Casimir inequalities for the spin-(½, 3/2) Heisenberg bond-alternating chain

Each cell n ∈ ℤ has spins aₙ and bₙ of lengths ½ and 3/2 (ħ = 1), and

H = Σₙ [4 aₙ·bₙ − bₙ·aₙ₊₁].

Bound the ground-state energy per cell, e, in exact rationals by adding angular momenta.

Bounds and percentage ranges are rounded outwards (lower ends down, upper ends up). The gap and percentages come from the printed bounds.

Averaged over n, let x = ⟨aₙ·bₙ⟩ and y = ⟨bₙ·aₙ₊₁⟩, so that e = 4x − y. A block here is two groups of spins, with one coupling inside each and one between them. The pairs in a group of total length A add up to [A(A + 1) − Σs(s + 1)]/2, and groups of lengths A ≥ B have a scalar product in [−B(A + 1), AB]. A block's lowest level is a linear inequality on the means, and a linear program combines these.

Single bonds give x ≥ −5/4 and y ≤ 3/4, so e ≥ −5 − 3/4 = −23/4 = −5.75. Such blocks of three, four, five or six gain nothing in x and y alone.

All two-group blocks of up to six among seven consecutive spins (ordered a₁, b₁, a₂, …), with 12 unknowns, stay at −23/4.

From above, take products of blocks in which two groups at full length are coupled to their least total spin. The projection theorem gives the moments, and a bond between blocks has their product. Periods of 1, 2, 3 and 4 cells were searched.
- Single spins, repeated every two cells: point a₁, b₂ up and b₁, a₂ down. Then x = −3/4 and y = 3/4, so e ≤ −15/4 = −3.75.
- Pairs, repeated every two cells: couple b₁ with a₁ to total spin 1, pointing up, so that ⟨a₁·b₁⟩ = −5/4, ⟨bᶻ₁⟩ = 5/4 and ⟨aᶻ₁⟩ = −1/4; likewise b₂ with a₂, pointing down. Then x = −5/4 and y = 5/16, so e ≤ −85/16 = −5.3125.
- Up to five spins: nothing lower was found.

Numerically, weighted clusters of 9 spins certify e ≥ −5.511 (0.4 s for the best cluster tried), and a matrix-product state of bond dimension 32 certifies e ≤ −5.485 (1 s). The gap between the rational bounds −23/4 and −85/16 is 0.438, about 8.0% of |e| ≈ 5.485. By the numerical bounds, the rational lower bound's own error is 54 to 61% of that gap.

The matrix-product state has x = −1.2397 and y = 0.5267 (uncertified). Its excess over −23/4 is the sum of each inequality's slack times its multiplier:

inequality | slack | multiplier | product
x ≥ −5/4 | 0.0103 | 4 | 0.0412
y ≤ 3/4 | 0.2233 | 1 | 0.2233

These products, from the rounded means, add up to 0.2645.